Zero-range trimers of two identical ⁵²Cr bosons and one ⁴¹K atom

Two identical ⁵²Cr bosons and one ⁴¹K atom are at rest in the continuum, with orbital angular momentum L = 0. Units are such that ħ²/2m = 41/52 and 1. The ⁵²Cr–⁴¹K and ⁵²Cr–⁵²Cr pairs have zero-range s-wave forces, which act only while the third particle's wave number q is below Λ = 1. The scattering length is a₁ = −50, −100, −3000, ∞, 5000, 100 or 40 for the first, with a₂ = −50. Enclose the trimers' energies E = −B.

Bounds and ranges are rounded outwards (lower ends down, upper ends up), with λ and each entry of Schur's maximum rounded up. Percentage excesses come from the printed bounds.

Counting levels. Below the dimer threshold, the number of levels under −B equals the number of eigenvalues above 1 of the Skorniakov–Ter-Martirosian kernel K(q, q′) on 0 < q < Λ (Birman–Schwinger). With k = ħ²/2m, a pair ij and its spectator l have kinetic energy κp² + νq², where κ = kᵢ + kⱼ and ν = kₗ + kᵢkⱼ/κ, and d(q) is the pair's inverse scattering amplitude. Passing a particle k from a pair κ to a pair κ′ contributes w/(π sin φ) times the Legendre function Q₀(z) = artanh(1/z), where sin φ = k/√(κκ′) and w counts the exchanges:
⁵²Cr–⁴¹K has κ = 93/52 and ν ≈ 1.229, so d₁(q) = √(0.6874q² + (52/93)B) − 1/a₁;
⁵²Cr–⁵²Cr has κ = 41/26 and ν = 145/104, so d₂(q) = √((145/164)q² + (26/41)B) − 1/a₂;
w = 1 and sin φ ≈ 0.5591 give K₁₁ ≈ 0.5693 Q₀[((93/52)q² + (93/52)q′² + B)/(2qq′)]/√(d₁(q) d₁(q′));
w = √2 and sin φ ≈ 0.4695 give K₁₂ ≈ 0.9588 Q₀[((41/26)q² + (93/52)q′² + B)/((41/26)qq′)]/√(d₁(q) d₂(q′)).
K is symmetric, and its other blocks vanish. These decimals are rounded, and everything is calculated from the unrounded κ, ν and sin φ.

Scale invariance. At B = 1/a = 0 and without the cut-off, each block multiplies q^(is − 1/2) by 2w sinh(φs)/[s sin 2φ cosh(πs/2)], with q measured in units of √κ. At s = 0 these form the matrix [1.2800, 1.6673; 1.6673, 0], whose top eigenvalue is at most λ = 2.426. It falls to 1 at s₀ ∈ [1.00920, 1.00921], so when every a is infinite there is an Efimov tower, with energy ratios tending to exp(2π/s₀) ≈ 505.7. Since Q₀ is positive and falls as B grows, Schur's test rules out levels below −B if d(q) ≥ λq√(ν/κ) for all q < Λ. Take a₁ = −50. The worst q is Λ, so B ≤ max of κ(λΛ√(ν/κ) + 1/a)² − νΛ², that is of 5.87 and 6.67.

Sharper tests. A trace of K² or K⁴ below 1 also excludes levels. For two-sided bounds, K is interpolated at n Gauss points on each of about 6 panels (more at shallower depths). Analyticity bounds the error in the Hilbert–Schmidt norm by a δ ∝ 3⁻ⁿ, and no eigenvalue moves by more. For the lowest level:
test | B ≥ | B ≤ | its excess over the best lower bound | time
Schur's test | – | 6.67 | 15392% | <0.01 s
tr K² < 1 | – | 0.0731 | 70% | 0.06 s
tr K⁴ < 1 | – | 0.0459 | 6.6% | 0.06 s
n = 7, δ ≈ 0.056 | 0.019 | 0.062 | 44% | 0.1 s
n = 10, δ ≈ 0.0021 | 0.0424 | 0.0442 | 2.7% | 0.2 s
n = 14, δ ≈ 2.6×10⁻⁵ | 0.043048 | 0.043063 | 0.017% | 0.2 s
n = 19, δ ≈ 1.1×10⁻⁷ | 0.04305559 | 0.04305577 | 0.00042% | 0.2 s
At that level K's largest eigenvalues in size are about 1.000, −0.473, 0.213, −0.098 and 0.045; all but the 1 are slack in the traces. The leading eigenvector is 68% ⁵²Cr–⁴¹K and 32% ⁵²Cr–⁵²Cr. As the depth below threshold shrinks, the three highest eigenvalues rise (uncertified; the trace runs over all, unrounded):
depth | first | second | third | tr K²
4 | 0.0736 | 0.00057 | 5.5×10⁻⁶ | 0.006626
0.4 | 0.4778 | 0.0376 | 0.00324 | 0.2811
0.04 | 1.014 | 0.2203 | 0.0471 | 1.321
0.004 | 1.344 | 0.4676 | 0.1537 | 2.510
0.0004 | 1.479 | 0.6433 | 0.2686 | 3.289
4×10⁻⁶ | 1.517 | 0.7265 | 0.3566 | 3.676
4×10⁻⁸ | 1.517 | 0.7285 | 0.3604 | 3.692

The spectrum, with n = 19 (14 for the last column) and up to five levels. Depths are measured from the threshold.
a₁ | threshold B | depths of the levels | any other is shallower than
−50 | 0 | [0.04305, 0.04306] | 1×10⁻⁹
−100 | 0 | [0.04707, 0.04708] | 1×10⁻⁹
−3000 | 0 | [0.05112, 0.05113]; [1.880×10⁻⁵, 1.881×10⁻⁵] | 1×10⁻⁹
∞ | 0 | [0.05127, 0.05128]; [2.380×10⁻⁵, 2.382×10⁻⁵] | 1×10⁻⁹
5000 | 7.154×10⁻⁸ | [0.05135, 0.05136]; [2.690×10⁻⁵, 2.692×10⁻⁵]; [2.059×10⁻⁸, 2.060×10⁻⁸] | 1×10⁻⁹
100 | 0.0001788 | [0.05547, 0.05548]; [0.0001363, 0.0001364] | 2×10⁻⁸
40 | 0.001118 | [0.06145, 0.06146]; [0.0001476, 0.0001477] | 1×10⁻⁷
At a₁ = −50, −100 and −3000 the trimer is Borromean, as no pair binds.